A stack of five layers of electrons

Fermions with the Coulomb interaction fill parallel planes, each with density 1/(πr_s²) and a neutralizing background in that plane, with no tunnelling. In Hartree units, we bound the ground-state energy per particle, ε, for d = 20, 50 and 80.

Layer | Height z | Charge | r_s | Flavours | Principal masses
1 | 0 | −1 | 60 | 2 | 0.5
2 | d | −1 | 40 | 2 | 0.5
3 | 2d | −1 | 40 | 1 | 1, 4
4 | 4d | −1 | 60 | 2 | 1, 5
5 | 6d | −1 | 50 | 2 | 2, 8

Bounds on ε are rounded outwards (lower ones down, upper ones up). Gaps and the trial's gain come from the printed numbers.

A layer with ν flavours has kinetic energy at least t = 1/(ν m r_s²), and its Fermi sea has the exchange energy −8/(3π√ν r_s), with m the masses' geometric mean and exchange reduced by the ellipse. From above, each layer is independently a sea, a polarized sea or a crystal (a polarized determinant of Gaussians on a triangular lattice). Let x be its share of the particles.

Layer | Share x | t | Exchange | Best state | Kinetic | Potential
1 | 100/794 | 0.000278 | −0.0100 | crystal | 0.00154 | −0.01713
2 | 225/794 | 0.000625 | −0.0150 | crystal | 0.00296 | −0.02532
3 | 225/794 | 0.000312 | −0.0206 | crystal | 0.00149 | −0.02627
4 | 100/794 | 0.0000621 | −0.00961 | crystal | 0.000751 | −0.01766
5 | 144/794 | 0.0000500 | −0.0117 | crystal | 0.000778 | −0.02146
So Σxt = 0.00032 and ε ≤ −0.0212.

From below (Onsager, Lieb–Narnhofer), smear each charge of layer i, and its background, over a ball of radius Rᵢ, and let zᵢⱼ be the layers' distances. By Newton's theorem that can only lower repulsion. The smeared energy is positive, once the self-energies 3x/(5R) are added. A sheet's potential is −2πn|z|, so unsmearing the backgrounds costs xᵢ⟨|zᵢⱼ + h − h′| − zᵢⱼ⟩/r_s,j² for each ordered pair of layers, h and h′ being heights in their balls. Within a layer that's 18xR/(35r_s²). For hollow shells 3/5 and 18/35 become 1/2 and 2/3.

d = 20 | 1 | 2 | 3 | 4 | 5
R | 37 | 31 | 32 | 44 | 48
R/r_s | 0.62 | 0.78 | 0.80 | 0.73 | 0.96
self-energy | 0.00204 | 0.00548 | 0.00531 | 0.00172 | 0.00227
own background | 0.00067 | 0.00282 | 0.00291 | 0.00079 | 0.00179
The overlap 2–3 (31 + 32 > 20) costs 0.00117, 1–2 (37 + 31 > 20) costs 0.00066, 4–5 (44 + 48 > 40) costs 0.00021, 3–4 (32 + 44 > 40) costs 0.00013 and 1–3 (37 + 32 > 40) costs 0.00006. The remaining overlaps 1–4 and 2–4 together cost less than 0.00001. So ε ≥ 0.00032 − 0.01682 − 0.00898 − 0.00224, which certifies −0.0278.

d = 50 | 1 | 2 | 3 | 4 | 5
R | 53 | 39 | 41 | 65 | 54
R/r_s | 0.88 | 0.98 | 1.0 | 1.1 | 1.1
self-energy | 0.00143 | 0.00436 | 0.00415 | 0.00116 | 0.00202
own background | 0.00095 | 0.00355 | 0.00373 | 0.00117 | 0.00201
The overlap 1–2 (53 + 39 > 50) costs 0.00013 and 2–3 (39 + 41 > 50) costs 0.00010. The remaining overlaps 3–4 and 4–5 together cost less than 0.00001. So ε ≥ 0.00032 − 0.01312 − 0.01141 − 0.00024, which certifies −0.0245.

d = 80 | 1 | 2 | 3 | 4 | 5
R | 63 | 43 | 43 | 65 | 54
R/r_s | 1.1 | 1.1 | 1.1 | 1.1 | 1.1
self-energy | 0.00120 | 0.00395 | 0.00395 | 0.00116 | 0.00202
own background | 0.00113 | 0.00392 | 0.00392 | 0.00117 | 0.00201
The overlaps 1–2 and 2–3 together cost less than 0.00001. So ε ≥ 0.00032 − 0.01228 − 0.01215 − 0.00001, which certifies −0.0242.

ε ≥ | d = 20 | d = 50 | d = 80
equal shells | −0.0296 (R = 28) | −0.0259 (R = 35) | −0.0255 (R = 39)
unequal shells | −0.0290 | −0.0254 | −0.0251
unequal balls | −0.0278 | −0.0245 | −0.0242
best gap/0.0215, the trial's gain over Σxt | 31% | 15% | 14%